Two qubits with XX coupling, and two modes with transverse coupling

With Pauli matrices X, Y, Z and untruncated oscillators a and b, in units of a's quantum,
H = 1.5Z₁ + 3Z₂ + X₁X₂ + a†a + 2b†b + 0.3X₁(a + a†) + 0.5(X₁ − X₂)(b + b†).
Bound the ground energy E from below, by sums of squares and by constraints on the ground state's moments.

Bounds are rounded outwards (lower ones down, upper ones up). Gaps and percentages come from the printed numbers, unless stated otherwise.

H is real and commutes with Z₁Z₂(−1)^(a†a + b†b). A Ritz state with up to 6 quanta gives E ≤ −4.75679973, which is S ≈ 0.147 below the uncoupled level at −4.610. Dropping the squares A†A with A = 0.3X₁ + a and 2A†A with A = 0.25(X₁ − X₂) + b leaves −0.34 + 1.5Z₁ + 3Z₂ + 1.25X₁X₂, so E ≥ −5.0104, a gap of 1.7 S.

Any other squares A†A may be dropped too, if what remains acts on the qubits alone. Letting A combine a, a†, b, b† and qubit operators of the same symmetry gives −4.7610, closing 98% of that gap. Further terms in A, the best pair first, with the runners-up in brackets:
Z₁b and Z₁b†: −4.75765, 99.7% closed (in their place, the pair with Z₁Z₂b would reach about −4.75769 and that with Y₁Y₂b −4.75825).

Pruned and rounded, such a certificate is H = R + Σ Qᵢⱼvᵢ†vⱼ, with Q positive semidefinite and given by its lower triangle:
v = (X₁, iY₁, X₂, iY₂, X₁Z₂, a, a†, b, b†),
Q = [1.063; −0.83, 0.651; 0.048, −0.054, 1.25; 0.173, −0.125, −1.236, 1.292; 0.184, −0.148, −0.263, 0.327, 0.124; 0.164, −0.108, −0.009, 0.025, −0.03, 0.98; 0.136, −0.108, 0.009, 0.025, 0.03, 0, 0.02; 0.287, −0.168, −0.347, 0.209, −0.087, −0.03, −0.01, 1.928; 0.213, −0.168, −0.153, 0.209, 0.087, 0.01, 0.03, 0, 0.072].
Expanding reproduces H's terms with oscillators, for example:
X₁a: 0.164 + 0.136 = 0.3
X₁b: 0.287 + 0.213 = 0.5
X₂b: −0.347 − 0.153 = −0.5
a†a: 0.98 + 0.02 = 1
b†b: 1.928 + 0.072 = 2
iY₁a: 0.108 − 0.108 = 0
X₂a: −0.009 + 0.009 = 0
iY₂a: −0.025 + 0.025 = 0
iY₁b: 0.168 − 0.168 = 0
iY₂b: −0.209 + 0.209 = 0
What remains is R = −4.472 − 0.16(Z₁ − Z₂) + 0.25(X₁X₂ + Y₁Y₂) − 0.296Z₁Z₂, whose lowest eigenvalue gives E ≥ −4.77. This short version closes 95% of the first gap.

Allowing every A that is linear in the oscillators is the same as minimizing ⟨H⟩ over moments of degree 2 with all ⟨A†A⟩ ≥ 0, and gives −4.7568044. An eigenstate also has ⟨[H, O]⟩ = 0, which that optimum violates. Of the most violated cases, these four gain most, with shares from unrounded bounds:
[H, X₁X₂a²] = −0.6X₂a − 2X₁X₂a² + 6iX₁Y₂a² + 3iY₁X₂a² has the mean −0.0036. Imposed alone, it closes 11% of what is left.
[H, Z₁X₂a] = −0.3iY₁X₂ − 2iY₁a − Z₁X₂a + 6iZ₁Y₂a − 0.6i(Y₁X₂a² + Y₁X₂a†a) − i(Y₁X₂ab + Y₁X₂b†a) has the mean 3.1e-4. Imposed alone, it closes under 1% of what is left.
[H, iY₂a] = −0.3iX₁Y₂ + 6X₂a − iY₂a − 2X₁Z₂a + Z₂ab + Z₂b†a has the mean −3.0e-4. Imposed alone, it closes under 1% of what is left.
[H, X₂a] = −0.3X₁X₂ − X₂a + 6iY₂a has the mean 2.6e-4. Imposed alone, it closes under 1% of what is left.
A ground state has ⟨O†[H, O]⟩ ≥ 0 as well, since O cannot lower its energy. The cases that limit the fourth moments are
O = a²: ⟨0.6X₁a†²a + 2a†²a²⟩ ≤ 0.
O = ab: ⟨0.5(X₁a†b†a − X₂a†b†a) + 0.3X₁a†b†b + 3a†b†ab⟩ ≤ 0.
O = b²: ⟨X₁b†²b − X₂b†²b + 4b†²b²⟩ ≤ 0.

In the table O runs over the products whose commutator fits the degree, and ⟨Oᵢ†[H, Oⱼ]⟩ is a positive matrix.
constraints | moments | lower bound | gap/S | time
degree 2: squares | 65 | −4.7568044 | 3.2e-5 | 20 ms
and [H, O] | 65 | −4.7568020 | 1.5e-5 | 20 ms
and O†[H, O] | 65 | −4.7568019 | 1.5e-5 | 60 ms
degree 4: squares alone | 291 | −4.7568044 | 3.2e-5 | 0.1 s
and O†[H, O] for O = a², ab, b² | 291 | −4.75679977 | 2.7e-7 | 0.2 s
and [H, O] | 291 | −4.75679976 | 2.0e-7 | 0.2 s
and O†[H, O] | 291 | −4.75679975* | 1.4e-7 | 0.5 s
*Proved, but the solver was too inaccurate to tell whether these constraints give more.
Squares of degree 4 alone gain nothing, as their quartic terms cannot cancel. The solver's residuals are bounded with the ground state's ‖aᵏψ‖ ≤ 0.3ᵏ and ‖bᵏψ‖ ≤ 0.5ᵏ, which follow from taking those powers for O. Maximizing ⟨H⟩ under the last row's constraints gives E ≤ −4.7567997 with no trial state.

With ⟨H⟩ held below the Ritz bound, the sixth row encloses these moments of the equal mixture of ground states:
moment | first row's optimum (uncertified) | proved
⟨Z₁⟩ | −0.925 | [−0.9248, −0.9247]
⟨Z₂⟩ | −0.956 | [−0.9556, −0.9555]
⟨X₁X₂⟩ | −0.258 | [−0.2576, −0.2575]
⟨X₁a⟩ | −0.088 | [−0.0880, −0.0879]
⟨X₁b⟩ | −0.151 | [−0.1509, −0.1508]
⟨X₂b⟩ | 0.111 | [0.1108, 0.1109]
⟨a²⟩ | 0.026 | [0.0263, 0.0264]
⟨a†a⟩ | 0.009 | [0.0086, 0.0087]
⟨b†b⟩ | 0.030 | [0.0301, 0.0302]